The spinless Salpeter equation for a particle of mass 5 in a harmonic trap with a soft Coulomb centre

In the continuum in three dimensions (ħ = c = 1), H = √(p² + 25) + V(r), with V = r²/2 + 2/√(1 + r²). Bound the lowest level E for ℓ = 0, 1 and 3. Gaps are relative to the kinetic energy, without the rest mass.

Bounds are rounded outwards (lower ones down, upper ones up). Gaps come from the printed numbers.

Two local substitutes for the root give lower bounds. One is Herbst's inequality, which in the sector ℓ is |p| ≥ C/r with C = 2Γ(ℓ/2 + 1)²/Γ(ℓ/2 + ½)². It's applied after √(p² + 25) ≥ s|p| + 5√(1 − s²) for any s in [0, 1]. The other uses that the square root is operator monotone: for any φ(r), 25 + p² ≥ M = 25 + φ′ + (2ℓ + 2)φ/r − φ², so H ≥ V + √M if M ≥ 0. From above, the root lies below each tangent (25 + p² + μ²)/(2μ), which gives a Schrödinger operator, and Ritz's method can take it exactly in momentum space. All bounds are proved in interval arithmetic. Brackets show the gap to the best bound on the other side.

For ℓ = 0, where the kinetic energy is about 0.216 (uncertified):
- With C = 2/π and s = 0.15, V + 0.15C/r ≥ 1.997, with its minimum at r ≈ 0.87, and the mass adds about 4.9434, so E ≥ 6.940 (120%).
- φ = 34r/(25 + r²) gives M = 25 + 102/(25 + r²) − 1224r²/(25 + r²)² and E ≥ 7.119 (37%), tightest at r ≈ 1.1.
- φ = 149r/(25 + r²) − 5.37r e^(−0.2r) gives M = 25 − 16.11e^(−0.2r) + 1.074r e^(−0.2r) − 28.8369r²e^(−0.4r) + 447/(25 + r²) + 1600.26r²e^(−0.2r)/(25 + r²) − 22499r²/(25 + r²)² and E ≥ 7.171 (13%), tightest at r ≈ 0 and 1.1.
- The best φ solves a Klein–Gordon problem: a validated node count shows 25 + p² ≥ max(7.19936 − V, 0)², so E ≥ 7.19936 (0.12%).
- The nonrelativistic tangent μ = 5 adds 5 to the level of p²/10 + V, at most 2.206859, so E ≤ 7.20686 (3.5%).
- The tangent μ = 5.22 adds about 5.004636 to the level of p²/10.44 + V, at most 2.197574, so E ≤ 7.20221 (1.3%).
- The radial function e^(−1.7r) has ⟨V⟩ ≈ 2.044831 and ⟨p²⟩ = 2.89, so Jensen's inequality would put its kinetic term below 5.281099. Its momentum density, ∝ p²/(p² + 2.89)⁴, gives about 5.266794, so E ≤ 7.31163 (52%).
- Polynomials of 4, 6 and 8 terms times e^(−6r) give E ≤ 7.26812, 7.19987 and 7.19962 (3.4 s).
So 7.19936 ≤ E ≤ 7.19962, a gap of 0.12%.

For ℓ = 1, where the kinetic energy is about 0.407 (uncertified):
- With C = π/2 and s = 0.29, V + 0.29C/r ≥ 2.3637, with its minimum at r ≈ 1.1, and the mass adds about 4.7851, so E ≥ 7.148 (79%).
- φ = 42r/(25 + r²) gives M = 25 + 210/(25 + r²) − 1848r²/(25 + r²)² and E ≥ 7.397 (18%), tightest at r ≈ 1.2.
- φ = 56r/(25 + r²) − 1.3r/(1 + r²) gives M = 25 − 6.5/(1 + r²) + 280/(25 + r²) + 0.91r²/(1 + r²)² + 145.6r²/((1 + r²)(25 + r²)) − 3248r²/(25 + r²)² and E ≥ 7.449 (4.8%), tightest at r ≈ 0 and 1.3.
- The best φ gives E ≥ 7.46817 (0.11%).
- The nonrelativistic tangent μ = 5 adds 5 to the level of p²/10 + V, at most 2.489823, so E ≤ 7.48983 (5.3%).
- The tangent μ = 5.41 adds about 5.015536 to the level of p²/10.82 + V, at most 2.458053, so E ≤ 7.47359 (1.3%).
- The radial function r e^(−2.2r) has ⟨V⟩ ≈ 2.137158 and ⟨p²⟩ = 4.84, so Jensen's inequality would put its kinetic term below 5.462601. Its momentum density, ∝ p⁴/(p² + 4.84)⁶, gives about 5.445075, so E ≤ 7.58224 (28%).
- Polynomials of 4, 6 and 8 terms times r e^(−6r) give E ≤ 7.50918, 7.46940 and 7.46860 (3.5 s).
So 7.46817 ≤ E ≤ 7.46860, a gap of 0.11%.

For ℓ = 3, where the kinetic energy is about 0.820 (uncertified):
- With C = 9π/8 and s = 0.46, V + 0.46C/r ≥ 3.3036, with its minimum at r ≈ 1.4, and the mass adds about 4.4396, so E ≥ 7.743 (43%).
- φ = 53r/(25 + r²) gives M = 25 + 477/(25 + r²) − 2915r²/(25 + r²)² and E ≥ 8.036 (7.3%), tightest at r ≈ 1.5.
- φ = 59.6r/(25 + r²) − 1.03r/(1 + r²) gives M = 25 − 9.27/(1 + r²) + 536.4/(25 + r²) + 0.9991r²/(1 + r²)² + 122.776r²/((1 + r²)(25 + r²)) − 3671.36r²/(25 + r²)² and E ≥ 8.067 (3.6%), tightest at r ≈ 1.4.
- The best φ gives E ≥ 8.09540 (0.090%).
- The nonrelativistic tangent μ = 5 adds 5 to the level of p²/10 + V, at most 3.170196, so E ≤ 8.17020 (9.1%).
- The tangent μ = 5.82 adds about 5.057766 to the level of p²/11.64 + V, at most 3.048393, so E ≤ 8.10616 (1.3%).
- The radial function r³ e^(−3.1r) has ⟨V⟩ ≈ 2.344574 and ⟨p²⟩ = 9.61, so Jensen's inequality would put its kinetic term below 5.883027. Its momentum density, ∝ p⁸/(p² + 9.61)¹⁰, gives about 5.856267, so E ≤ 8.20085 (13%).
- Polynomials of 4, 6 and 8 terms times r³ e^(−6r) give E ≤ 8.10054, 8.09658 and 8.09614 (3.8 s).
So 8.09540 ≤ E ≤ 8.09614, a gap of 0.090%.

The step from ℓ = 0 to ℓ = 1 is therefore between 0.26855 and 0.26924.